Six neutrons in the 0j15/2 shell with pairing and a quadrupole force: bounds on the lowest I = 24 level

Six neutrons occupy one j = 15/2 orbit, a finite basis of 16 states. In MeV,
H = −2 n₀ − 0.86 n₂ − 0.56 n₄ − 0.17 n₆ + 0.22 n₈ + 0.48 n₁₀ + 0.43 n₁₂ − 0.14 n₁₄,
where n_J counts the pairs of angular momentum J = 0, 2, …, 14. The pair energies are those of a quadrupole–quadrupole attraction, rounded, with a further 1 MeV of attraction for J = 0. Bound E, the lowest of the four levels with total spin I = 24.

Bounds are rounded outwards (lower ones down, upper ones up), and the certificate's collected terms down. Gaps and percentages come from the printed numbers.

⟨H⟩ depends only on the mean n_J ≥ 0, so minimizing it under any conditions that every state obeys bounds E from below. There are 6·5/2 = 15 pairs, so E ≥ 15·(−2) = −30. Written as a sum over pairs, I² fixes X = 6 n₂ + 20 n₄ + 42 n₆ + 72 n₈ + 110 n₁₀ + 156 n₁₂ + 210 n₁₄ at I(I + 1) + 6·4·j(j + 1) = 600 + 1530 = 2130. These sum rules give −11.14, at n₀ = 34/7 and n₁₄ = 71/7.

The square of the rank-k multipole operator (k = 2, …, 15) can't be negative. Recoupled into pairs, it is G_k = 6 + 2 Σ R_k(J) n_J ≥ 0, with R_k(J) = −16{15/2 15/2 J; 15/2 15/2 k} (a 6j symbol). With v particles unpaired (the seniority), the quasi-spin Casimir gives n₀ = (6 − v)(12 − v)/32. The levels divide into 1 with v = 4 and 3 with v = 6, so n₀ ≤ 1/2.

Of these 15 inequalities the minimum violates eight. Each step imposes the violated one that raises the bound most. Only the closest runners-up are named, and bounds come from the unrounded minima.
1. G₅ = 6 − (25194 n₀ + 9386 n₂ − 8758 n₄ − 7462 n₆ + 6738 n₈ + 4914 n₁₀ − 9438 n₁₂ + 11154 n₁₄)/12597 is −12.7 there. Imposing G₅ ≥ 0 gives E ≥ −4.95, at n₀ ≈ 0.421, n₄ ≈ 4.90 and n₁₄ ≈ 9.68. In its place, G₃ (which was −9.4) would give −5.03, n₀ ≤ 1/2 would give −6.26 and G₁₅ (which was −3.7) would give −7.44.
2. G₃ = 6 − (881790 n₀ + 642694 n₂ + 194470 n₄ − 236642 n₆ − 400722 n₈ − 164970 n₁₀ + 294294 n₁₂ + 248430 n₁₄)/440895 is −2.46 there. Imposing G₃ ≥ 0 gives E ≥ −4.16, at n₀ ≈ 0.493, n₄ ≈ 2.53, n₆ ≈ 2.59 and n₁₄ ≈ 9.38. In its place, G₄ (which was −3.3) would give −4.76 and G₆ (which was −3.5) would give −4.77.
3. G₄ = 6 + (529074 n₀ + 297882 n₂ − 57214 n₄ − 233478 n₆ − 82278 n₈ + 179010 n₁₀ + 85722 n₁₂ − 248430 n₁₄)/264537 is −4.66 there. Imposing G₄ ≥ 0 gives E ≥ −2.76, at n₀ ≈ 1.26, n₆ ≈ 3.25, n₁₀ ≈ 0.967, n₁₂ ≈ 2.08 and n₁₄ ≈ 7.44. In its place, G₆ (which was −0.84) would give −4.06.
4. Imposing n₀ ≤ 1/2 gives E ≥ −2.39, at n₀ = 1/2, n₄ ≈ 2.76, n₆ ≈ 0.748, n₁₀ ≈ 2.23, n₁₂ ≈ 0.774 and n₁₄ ≈ 7.99. In its place, G₇ (which was −1.7) would give −2.65.
5. G₆ = 6 + (125970 n₀ + 21242 n₂ − 55590 n₄ + 4802 n₆ + 39882 n₈ − 36270 n₁₀ + 16354 n₁₂ − 38870 n₁₄)/62985 is −1.39 there. Imposing G₆ ≥ 0 gives E ≥ −2.29, at n₀ = 1/2, n₂ ≈ 0.3689, n₄ ≈ 1.805, n₆ ≈ 1.472, n₁₀ ≈ 1.894, n₁₂ ≈ 1.114 and n₁₄ ≈ 7.846.
Now all 15 hold. For a certificate, subtract the conditions with rounded multipliers, collect terms, and give all 15 pairs the lowest coefficient:
H ≥ H − 0.2326 G₅ − 0.4865 G₃ − 0.3897 G₄ − 1.01 (1/2 − n₀) − 0.07239 G₆ − 0.005841 (X − 2130)
≥ 4.8491 − 0.4760 n₀ − 0.4758 n₂ − 0.4758 n₄ − 0.4758 n₆ − 0.4430 n₈ − 0.4759 n₁₀ − 0.4759 n₁₂ − 0.4759 n₁₄
≥ 4.8491 − 15·0.4760 ≥ −2.30. The unrounded certificate, which isn't printed, proves the stronger −2.29.
Leaving out one group at a time, the linear program falls to −6.26 without the odd-rank G_k, to −4.16 without the even-rank G_k and to −2.65 without seniority.

Trial states in this sector bound E from above. The one of seniority 4, with n_J ≈ 0.50, 0.47, 0.41, 0.74, 1.34, 2.27, 3.80, 5.47, gives E ≤ 0.50. One of greatest G₂, with n_J ≈ 0.31, 0.34, 0.77, 1.03, 1.41, 1.93, 3.30, 5.90, gives E ≤ 0.32. The best I = 24 vector in 11 determinants (5 ms), with n_J ≈ 0.41, 0.36, 0.69, 0.95, 1.33, 2.02, 3.43, 5.81, gives E ≤ 0.27. The best vector's excess of 2.57 MeV over −2.30 comes from the certificate's terms (multiplier times value in the unrounded state), led by 0.3897·2.83 for G₄ (43%), 0.4865·1.27 for G₃ (24%), 0.2326·1.89 for G₅ (17%), 0.07239·3.38 for G₆ (10%) and 1.01·0.0949 for (1/2 − n₀) (4%).

For O of the form a†a†a† (T1) or a†a†a (T2), the three-body terms of O†O + OO† ≥ 0 cancel, which leaves 40 matrix conditions on the n_J, of size ≤ 8. Step 5 violates 13, above all T2 at rank 9/2. That one implies 31 n₀ + 21 n₂ + 20 n₄ + 36 n₆ + 23 n₈ + 9 n₁₀ + 110 n₁₂ − 71 n₁₄ ≥ 0, where step 5 has −305, and this cut alone gives −1.58. With all 40, a minimum (uncertified) has n_J ≈ 0.50, 0.0007, 1.36, 0.92, 1.21, 1.64, 3.15, 6.22.
conditions | E ≥ | gap | time
sum rules | −11.14 | 460% | <1 ms
linear program | −2.29 | 103% | 1 ms
+ T1 | −2.27 | 102% | 20 ms
+ T2 | −0.39 | 27% | 60 ms
Gaps to the upper bound are shares of the 2.48 MeV spread of the pair energies. So −0.39 ≤ E ≤ 0.27 MeV, with the lower bound from the T2 row, whose own certificate isn't printed.

Adding ⟨H⟩ ≤ 0.27 and extremizing each n_J encloses its mean in the true lowest state.
J | linear program | + T1, T2
0 | 0.00 to 0.50 | 0.00 to 0.50
2 | 0.00 to 1.95 | 0.00 to 1.16
4 | 0.00 to 3.30 | 0.17 to 1.89
6 | 0.00 to 3.64 | 0.30 to 2.08
8 | 0.00 to 4.65 | 0.47 to 2.47
10 | 0.00 to 4.79 | 1.34 to 2.98
12 | 0.43 to 5.77 | 2.78 to 4.02
14 | 5.05 to 7.85 | 5.57 to 6.24
An average state has n₁₄ = 3.625, so the lowest one has at least 1.5 times as many J = 14 pairs.